Width of the second band of the optical superlattice 1.5 cos 2x − 2.5 cos 10x

An atom on the infinite line has H = −d²/dx² + V with V = 1.5 cos 2x − 2.5 cos 10x, of period π, in recoil units. Bound the width of band 2, counting the lowest as 1.

Bounds are rounded outwards (lower ones down, upper ones up). Percentages, and bounds on the width for this V, come from the printed numbers.

V is even, so by Floquet theory gap n lies between the levels aₙ and bₙ that grow out of cos nx and sin nx. Band 2 runs from max(a₁, b₁) to min(a₂, b₂), and bounding all four as below shows that these are a₁ and b₂. Subdividing the period proves V ≥ v = −3.72, against −4 from the amplitudes alone.

a₁ is the lowest level among cos x, cos 3x, cos 5x, …, where
V cos x = 0.75 cos x + 0.75 cos 3x − 1.25 cos 9x − 1.25 cos 11x
V cos 3x = 0.75 cos x + 0.75 cos 5x − 1.25 cos 7x − 1.25 cos 13x
V cos 5x = 0.75 cos 3x − 1.25 cos 5x + 0.75 cos 7x − 1.25 cos 15x
Twice the mean of f(H − E)g, for f and g up to cos 5x, is the matrix

  [1.75 − E, 0.75, 0]
  [0.75, 9 − E, 0.75]
  [0, 0.75, 23.75 − E]

At E = 1.673 its pivots in Gaussian elimination (exact in sign) are 0.0770, 0.0218 and −3.72. As one is negative, min–max gives a₁ < 1.673. On the omitted waves H − E ≥ q² + v − E, where q ≥ 7 is the wave number. So the Schur complement is at least the matrix minus Σ uuᵀ/(q² + v − E), with u each wave's column of couplings. For the lower bound take E = 1.638:

omitted | u | denominator
cos 7x | (0, −1.25, 0.75) | 49 − 3.72 − 1.638 = 43.642
cos 9x | (−1.25, 0, 0) | 81 − 3.72 − 1.638 = 75.642
cos 11x | (−1.25, 0, 0) | 121 − 3.72 − 1.638 = 115.642
cos 13x | (0, −1.25, 0) | 169 − 3.72 − 1.638 = 163.642
cos 15x | (0, 0, −1.25) | 225 − 3.72 − 1.638 = 219.642

The entries that change are
(1, 1): 0.112 − 1.5625/75.642 − 1.5625/115.642 ≈ 0.077832
(2, 2): 7.362 − 1.5625/43.642 − 1.5625/163.642 ≈ 7.316649
(2, 3): 0.75 + 0.9375/43.642 ≈ 0.771482
(3, 3): 22.112 − 0.5625/43.642 − 1.5625/219.642 ≈ 22.091997

The pivots become 0.0778, 0.0895 and 15.4. As none is negative, a₁ ≥ 1.638.

b₂ is the lowest level among sin 2x, sin 4x, sin 6x, …, where
V sin 2x = 0.75 sin 4x + 1.25 sin 8x − 1.25 sin 12x
V sin 4x = 0.75 sin 2x + 2 sin 6x − 1.25 sin 14x
V sin 6x = 2 sin 4x + 0.75 sin 8x − 1.25 sin 16x
Up to sin 6x the matrix is

  [4 − E, 0.75, 0]
  [0.75, 16 − E, 2]
  [0, 2, 36 − E]

At E = 3.953 its pivots are 0.0470, 0.0789 and −18.6. As one is negative, b₂ < 3.953. For the lower bound take E = 3.913:

omitted | u | denominator
sin 8x | (1.25, 0, 0.75) | 64 − 3.72 − 3.913 = 56.367
sin 12x | (−1.25, 0, 0) | 144 − 3.72 − 3.913 = 136.367
sin 14x | (0, −1.25, 0) | 196 − 3.72 − 3.913 = 188.367
sin 16x | (0, 0, −1.25) | 256 − 3.72 − 3.913 = 248.367

The entries that change are
(1, 1): 0.087 − 1.5625/56.367 − 1.5625/136.367 ≈ 0.04782
(1, 3): 0 − 0.9375/56.367 ≈ −0.01663
(2, 2): 12.087 − 1.5625/188.367 ≈ 12.07871
(3, 3): 32.087 − 0.5625/56.367 − 1.5625/248.367 ≈ 32.07073

The pivots become 0.0478, 0.316 and 15.9. As none is negative, b₂ ≥ 3.913.

So 2.24 ≤ b₂ − a₁ ≤ 2.315. With other numbers of waves in each sector:

waves | a₁ | b₂ | uncertainty/width | time
1 | [1.56, 1.76] | [3.89, 4.01] | 14% | 2 ms
2 | [1.638, 1.674] | [3.913, 3.954] | 3.4% | 2 ms
3 | [1.638, 1.673] | [3.913, 3.953] | 3.3% | 2 ms
4 | [1.638, 1.673] | [3.915, 3.927] | 2.1% | 3 ms
5 | [1.639, 1.654] | [3.915, 3.927] | 1.2% | 2 ms
6 | [1.64022, 1.64035] | [3.915636, 3.915678] | 0.0076% | 2 ms
7 | [1.6402300, 1.6402318] | [3.9156368, 3.9156395] | 0.00020% | 2 ms

The width therefore lies in [2.2754050, 2.2754095], about 76% of the free value 4 − 1.

A band's Wannier function is centred on x = 0 if its two edges have the same parity, and on π/2 otherwise (Kohn, Zak). Certified with up to 24 waves, and rounded outwards:

band | bottom | top | centre
1 | a₀ ≥ −0.2975 | b₁ ≤ 0.1535 | π/2
2 | a₁ ≥ 1.6402 | b₂ ≤ 3.9157 | π/2
3 | a₂ ≥ 4.1821 | b₃ ≤ 8.9848 | π/2
4 | a₃ ≥ 8.9880 | b₄ ≤ 15.8404 | π/2

Changing one amplitude:

amplitude of cos 10x | width of band 2
2.5 | [2.27, 2.28]
0 | [2.28, 2.29]
−1.25 | [2.27, 2.28]
−2.5 | [2.27, 2.28]
−5 | [2.26, 2.27]
−7.5 | [2.23, 2.24]